A ground-state bootstrap for a spin-½ chain with XXZ, ZXX, YZY and X terms

Each site n ∈ ℤ has a spin ½, with Pauli matrices Xₙ, Yₙ, Zₙ, and

H = Σₙ [−XₙXₙ₊₁Zₙ₊₂ − ZₙXₙ₊₁Xₙ₊₂ − 1.5 YₙZₙ₊₁Yₙ₊₂ − 0.75 Xₙ].

Without a trial state, bound ⟨YₙZₙ₊₁Yₙ₊₂⟩ and the energy per site, e, in every translation-invariant ground state.

Bounds are rounded outwards (lower ones down, upper ones up). Widths and percentages come from the printed bounds.

A ground state is stationary and no local operator A can lower its energy, so ⟨[H, A]⟩ = 0 and ⟨A†[H, A]⟩ ≥ 0. Here

[H, Xₙ] = 2i(−Xₙ₋₂Xₙ₋₁Yₙ + 1.5Yₙ₋₂Zₙ₋₁Zₙ − 1.5Yₙ₋₁YₙYₙ₊₁ − YₙXₙ₊₁Xₙ₊₂ + 1.5ZₙZₙ₊₁Yₙ₊₂),
[H, Yₙ] = 2i(−0.75Zₙ + Xₙ₋₂Xₙ₋₁Xₙ − Zₙ₋₂Xₙ₋₁Zₙ − Xₙ₋₁ZₙZₙ₊₁ + 1.5Yₙ₋₁XₙYₙ₊₁ − Zₙ₋₁ZₙXₙ₊₁ + XₙXₙ₊₁Xₙ₊₂ − ZₙXₙ₊₁Zₙ₊₂),
[H, Zₙ] = 2i(0.75Yₙ − 1.5Yₙ₋₂Zₙ₋₁Xₙ + Zₙ₋₂Xₙ₋₁Yₙ + Xₙ₋₁YₙZₙ₊₁ + Zₙ₋₁YₙXₙ₊₁ − 1.5XₙZₙ₊₁Yₙ₊₂ + YₙXₙ₊₁Zₙ₊₂).

A semidefinite program over locally translation-invariant density matrices on four spins gives only ⟨YₙZₙ₊₁Yₙ₊₂⟩ ≥ −1. Each line adds one equation, or the real part of one inequality, rescaled and with its strings translated to the origin. It was picked for its gain and brevity, from up to 12 violated ones tried at that step. Its value at the previous optimum and the program's new bound follow.
- A = X₁: ⟨2X₁X₂Z₃ + 9Y₁Z₂Y₃ + 2Z₁X₂X₃⟩ ≥ 0 (was −9.00), and now ⟨YₙZₙ₊₁Yₙ₊₂⟩ ≥ −0.300.
- A = X₁ + X₂: ⟨2X₁X₂Z₃ + 3Y₁Y₂Z₃ + 9Y₁Z₂Y₃ + 2Z₁X₂X₃ + 3Z₁Y₂Y₃⟩ ≥ 0 (was −4.05), and now ⟨YₙZₙ₊₁Yₙ₊₂⟩ ≥ −0.296.
- A = 3X₂ − Z₁X₂: ⟨3X₁ − 36Y₁Y₃ + 40X₁X₂Z₃ + 180Y₁Z₂Y₃ + 48Z₁X₂X₃ − 36Z₁Y₂Z₃Y₄ − 24Z₁Z₂X₃X₄⟩ ≥ 0 (was −8.74), and now ⟨YₙZₙ₊₁Yₙ₊₂⟩ ≥ −0.288.
- A = 3X₁ − X₁Z₂: ⟨3X₁ − 36Y₁Y₃ + 48X₁X₂Z₃ + 180Y₁Z₂Y₃ + 40Z₁X₂X₃ − 24X₁X₂Z₃Z₄ − 36Y₁Z₂Y₃Z₄⟩ ≥ 0 (was −6.54), and now ⟨YₙZₙ₊₁Yₙ₊₂⟩ ≥ −0.285.

Starting afresh from e ≤ 2.222:
- A = X₁Y₂ + iX₁Z₂: ⟨3X₁ − 4X₁Z₂ − 4Z₁X₂ − 4X₁Z₃ + 14X₁X₂Z₃ + 15Y₁Z₂Y₃ + 6Z₁X₂X₃ − 4X₁X₂Z₃X₄ − 6Y₁Z₂Y₃X₄⟩ ≥ 3 (was −26.57), and now e ≤ 0.734.
- A = Y₁X₂ + 3iZ₁X₂: ⟨15X₁ − 12X₁Z₂ − 12Z₁X₂ − 12Z₁X₃ + 22X₁X₂Z₃ + 87Y₁Z₂Y₃ + 62Z₁X₂X₃ − 18X₁Y₂Z₃Y₄ − 12X₁Z₂X₃X₄⟩ ≥ 9 (was −59.03), and now e ≤ 0.492.
- A = X₁Y₂ + iY₁Y₂: ⟨9X₁ − 8X₁X₂ − 6Z₁X₂ − 12Y₁Y₃ + 24X₁X₂Z₃ + 24Y₁Z₂Y₃ + 16Z₁X₂X₃ − 8Z₁X₂X₃Z₄ − 8Z₁Z₂X₃X₄⟩ ≥ 0 (was −29.04), and now e ≤ 0.401.
No short condition was found that clearly improves ⟨YₙZₙ₊₁Yₙ₊₂⟩ ≤ 1.

The state may be averaged over complex conjugation and over the Pauli strings that commute with H, which settles many equations. With the remaining ones that fit the window (for single strings A within it), and the inequalities of all A on k adjacent spins, the bounds are as follows. Widths are those of e, relative to the estimate |e| ≈ 1.79329 from the trial state below.

spins | k | equations | ⟨YₙZₙ₊₁Yₙ₊₂⟩ | e | width / |e| | time
3 | 1 | 1 | −0.374 to 1 | −2.495 to 0.273 | 154% | 0.06 s
4 | 2 | 5 | −0.261 to 1 | −2.222 to −0.158 | 115% | 0.1 s
5 | 3 | 22 | −0.034 to 0.961 | −1.959 to −0.732 | 68% | 2 s
6 | 3 | 92 | −0.002 to 0.915 | −1.869 to −0.753 | 62% | 25 s

A matrix-product state of bond dimension 32 has ⟨YₙZₙ₊₁Yₙ₊₂⟩ = 0.4176 and proves e ≤ −1.79329. On five spins:

conditions | ⟨YₙZₙ₊₁Yₙ₊₂⟩
equations only | −0.961 to 0.961
equations, k = 1 | −0.226 to 0.961
equations, k = 2 | −0.221 to 0.961
equations, k = 3 | −0.034 to 0.961
e ≤ −1.79329 only | 0.212 to 0.945
equations, k = 3, e ≤ −1.79329 | 0.274 to 0.887

The interval from commutators, of width 0.995, is 1.4 times wider than the one from the trial energy, of width 0.733. On five spins positivity alone gives e ≥ −1.959, and commutators add nothing to these digits. Without a trial state, the best bounds are −0.002 ≤ ⟨YₙZₙ₊₁Yₙ₊₂⟩ ≤ 0.915 and −1.869 ≤ e ≤ −0.753. They come from the first table's row for six spins. The programs' certificates are not printed.